Order of two Bloch levels at Γ in a body-centred tetragonal lattice with space group I4₁cd

A particle in the infinite continuum has H = −∇² + V, with

V = −2 C₁ − 3 C₂ + 4 C₃
C₁ = cos 2x + cos 2y
C₂ = sin 2x sin y sin z + sin x sin 2y cos z
C₃ = cos x cos y cos 2z

The coordinates are the phases bᵢ·r of the conventional cell's reciprocal basis, so ∇² = ∂x² + ∂y² + 1.5∂z², with energies in units of ħ²b₁²/2m. Reciprocal vectors G = (h, j, l) have integer entries with h + j + l even, and |G|² = h² + j² + 1.5l².

At Bloch vector k = (0, 0, 0), sector A is even under (x, y, z) → (−x, y, z + π), and odd under (−y + π, −x, z + π/2). Sector B is even under (x, −y, z + π), and odd under (−x, y, z + π). Bound their lowest levels, E_A and E_B, and Δ = E_B − E_A.

Bounds are rounded outwards (lower ones down, upper ones up). Percentages, and bounds on Δ for this V, come from the printed numbers.

Term by term V ≥ −(2×2 + 3×2 + 4×1) = −14, and subdividing the cell proves V ≥ v = −8.01.

Sector A has symmetrized waves of kinetic energy 2, 4, 6, …, of which ten are needed.

function | kinetic energy t | mean square
f₁ = cos x cos y | 2 | 1/4
f₂ = cos 2z | 6 | 1/2
f₃ = sin 2x sin y cos z + sin x sin 2y sin z | 6.5 | 1/4
f₄ = sin 2x sin y sin z − sin x sin 2y cos z | 6.5 | 1/4
f₅ = cos 3x cos y + cos x cos 3y | 10 | 1/2
f₆ = cos 2x cos 2z + cos 2y cos 2z | 10 | 1/2
f₇ = cos 2x cos 2y cos 2z | 14 | 1/8
f₈ = sin 3x sin 2y sin z + sin 2x sin 3y cos z | 14.5 | 1/4
f₉ = sin 2x sin y sin 3z + sin x sin 2y cos 3z | 18.5 | 1/4
f₁₀ = cos x cos y cos 4z | 26 | 1/8

C₁f₁ = f₁ + (1/2) f₅
C₂f₁ = (1/4) f₃ + (1/4) f₈
C₃f₁ = (1/4) f₂ + (1/4) f₆ + (1/4) f₇
Vf₁ = −2 f₁ + f₂ − 0.75 f₃ − f₅ + f₆ + f₇ − 0.75 f₈
C₁f₂ = f₆
C₂f₂ = −(1/2) f₄ + (1/2) f₉
C₃f₂ = (1/2) f₁ + (1/2) f₁₀
Vf₂ = 2 f₁ + 1.5 f₄ − 2 f₆ − 1.5 f₉ + 2 f₁₀

So f₁ has energy θ = 2 − 2 = 0, and squared couplings (after normalization) w₂ = 1²×2 = 2, w₃ = 0.75² = 0.5625, w₅ = 1²×2 = 2, w₆ = 1²×2 = 2, w₇ = 1²/2 = 0.5 and w₈ = 0.75² = 0.5625. Orthogonal to f₁ and f₂, H ≥ t + v ≥ 4 − 8.01 = −4.01. So E = −4.02 is a lower bound if the Schur complement of H − E on f₁ and f₂ is nonnegative. Each other function lowers that by at most the product of its couplings over t + v − E, which leaves 1/4 × [[a, b], [b, c]], with
a = 4.02 − 0.5625/2.51 − 4/6.01 − 0.5/10.01 − 0.5625/10.51 ≥ 3.026
c = 20.04 − 2.25/2.51 − 8/6.01 − 2.25/14.51 − 2/22.01 ≥ 17.566
|b| = |2 + 4/6.01| ≤ 2.666
As a > 0 and ac ≥ b², E_A ≥ −4.02. From above, f₁ + u f₂ has energy (4 u + 12 u²)/(1 + 2 u²), and u = −0.16 gives E_A ≤ −0.31.

Sector B starts at t = 2, 2.5, 2.5, …, of which 17 are needed.

function | t | mean square
g₁ = sin x cos y | 2 | 1/4
g₂ = sin y cos z | 2.5 | 1/4
g₃ = cos 2x sin y cos z | 6.5 | 1/8
g₄ = cos x sin 2y sin z | 6.5 | 1/8
g₅ = cos x sin 2y cos z | 6.5 | 1/8
g₆ = sin x cos y cos 2z | 8 | 1/8
g₇ = sin 3x cos y | 10 | 1/4
g₈ = sin 2x sin 2z | 10 | 1/4
g₉ = sin 2x cos 2z | 10 | 1/4
g₁₀ = sin x cos 3y | 10 | 1/4
g₁₁ = sin 3y cos z | 10.5 | 1/4
g₁₂ = sin 2x cos 2y sin 2z | 14 | 1/8
g₁₃ = sin 2x cos 2y cos 2z | 14 | 1/8
g₁₄ = cos 3x sin 2y sin z | 14.5 | 1/8
g₁₅ = cos 2x sin 3y cos z | 14.5 | 1/8
g₁₆ = sin x cos 3y cos 2z | 16 | 1/8
g₁₇ = cos x sin 2y cos 3z | 18.5 | 1/8

C₁g₁ = (1/2) g₇ + (1/2) g₁₀
C₂g₁ = (1/4) g₂ − (1/4) g₃ + (1/4) g₄ + (1/4) g₁₁ − (1/4) g₁₄ − (1/4) g₁₅
C₃g₁ = (1/4) g₉ + (1/4) g₁₃
Vg₁ = −0.75 g₂ + 0.75 g₃ − 0.75 g₄ − g₇ + g₉ − g₁₀ − 0.75 g₁₁ + g₁₃ + 0.75 g₁₄ + 0.75 g₁₅
C₁g₂ = −(1/2) g₂ + g₃ + (1/2) g₁₁
C₂g₂ = (1/4) g₁ + (1/4) g₆ + (1/4) g₈ − (1/4) g₁₀ − (1/4) g₁₂ − (1/4) g₁₆
C₃g₂ = (1/4) g₅ + (1/4) g₁₇
Vg₂ = −0.75 g₁ + g₂ − 2 g₃ + g₅ − 0.75 g₆ − 0.75 g₈ + 0.75 g₁₀ − g₁₁ + 0.75 g₁₂ + 0.75 g₁₆ + g₁₇

Here θ = 2, and w₂ = 0.75² = 0.5625, w₃ = 0.75²/2 = 0.28125, w₄ = 0.75²/2 = 0.28125, w₇ = 1² = 1, w₉ = 1² = 1, w₁₀ = 1² = 1, w₁₁ = 0.75² = 0.5625, w₁₃ = 1²/2 = 0.5, w₁₄ = 0.75²/2 = 0.28125 and w₁₅ = 0.75²/2 = 0.28125. Keeping g₁ and g₂, with E = −5.52 below 2.5 − 8.01:
a = 7.52 − 0.5625/4.01 − 3/7.51 − 0.5625/8.01 − 0.5/11.51 − 0.5625/12.01 ≥ 6.819
c = 9.02 − 2.5/4.01 − 0.28125/5.51 − 1.125/7.51 − 1/8.01 − 0.28125/11.51 − 0.28125/13.51 − 0.5/16.01 ≥ 7.994
|b| = |−0.75 + 0.75/4.01 + 0.75/7.51 − 0.75/8.01| ≤ 0.557
As a > 0 and ac ≥ b², E_B ≥ −5.52. From above, g₁ + u g₂ has energy (2 − 1.5 u + 3.5 u²)/(1 + u²), and u = 0.41 gives E_B ≤ 1.69.

So far −5.21 ≤ Δ ≤ 5.71, which leaves the order open. Now let P project on a sector's n functions of least kinetic energy, listed above or not. Ritz's upper bound ignores the rest. Schur's lower bound keeps the couplings to them, but lowers V to −8.01 among them. Aronszajn's lowers W = V + 8.01 ≥ 0 to WP(PWP)⁻¹PW, and also bounds the second level, which Temple's inequality needs.

sector | n | Ritz (upper) | Schur | Aronszajn | Temple | (upper − best lower)/splitting | time
A | 1 | 0.00 | −4.02 | −4.02 | no bound | 192% | 4 ms
A | 4 | −0.31 | −2.45 | −2.03 | no bound | 82% | 4 ms
A | 9 | −0.91 | −1.22 | −1.17 | −1.49 | 12% | 5 ms
A | 21 | −1.051 | −1.081 | −1.079 | −1.167 | 1.3% | 7 ms
A | 47 | −1.07314 | −1.07356 | −1.07355 | −1.07627 | 0.020% | 11 ms
A | 104 | −1.0734843 | −1.0734871 | −1.0734871 | −1.0735206 | 0.00013% | 27 ms
B | 1 | 2.00 | −5.60 | −5.52 | no bound | 359% | 4 ms
B | 3 | 1.69 | −4.20 | −4.04 | no bound | 273% | 4 ms
B | 8 | 1.60 | −0.77 | −0.38 | no bound | 94% | 6 ms
B | 19 | 1.068 | 0.984 | 0.988 | −0.481 | 3.8% | 5 ms
B | 43 | 1.033 | 1.017 | 1.018 | 0.650 | 0.72% | 11 ms
B | 103 | 1.02224 | 1.02203 | 1.02203 | 1.01176 | 0.010% | 31 ms
B | 227 | 1.0220686 | 1.0220674 | 1.0220674 | 1.0219669 | 5.7×10⁻⁵% | 0.1 s

Hence 2.0955517 ≤ Δ ≤ 2.0955557, and A is lower. Among all the levels at this k (uncertified), E_A is band 2 and E_B is shared by bands 5 and 6.

First-order perturbation theory gives Δ = 2. Second order gives 0 − 2/4 − 0.5625/4.5 − 4/8 − 0.5/12 − 0.5625/12.5 ≈ −1.212 for A, which is provably too low, by about 6.6% of |Δ|. For B it gives 2 − 0.5625/0.5 − 0.5625/4.5 − 3/8 − 0.5625/8.5 − 0.5/12 − 0.5625/12.5 ≈ 0.222, which is provably too low, by about 38% of |Δ|.

With λV in place of V, the two unrounded second-order sums predict Δ ≈ 2 λ − 0.5662 λ².

λ | predicted | certified Δ
−1 | −2.57 | [−2.41, −2.40]
0.25 | 0.465 | [0.491, 0.492]
0.5 | 0.858 | [1.00, 1.01]
1 | 1.43 | [2.09, 2.10]
2 | 1.74 | [3.92, 3.93]
4 | −1.06 | [6.15, 6.16]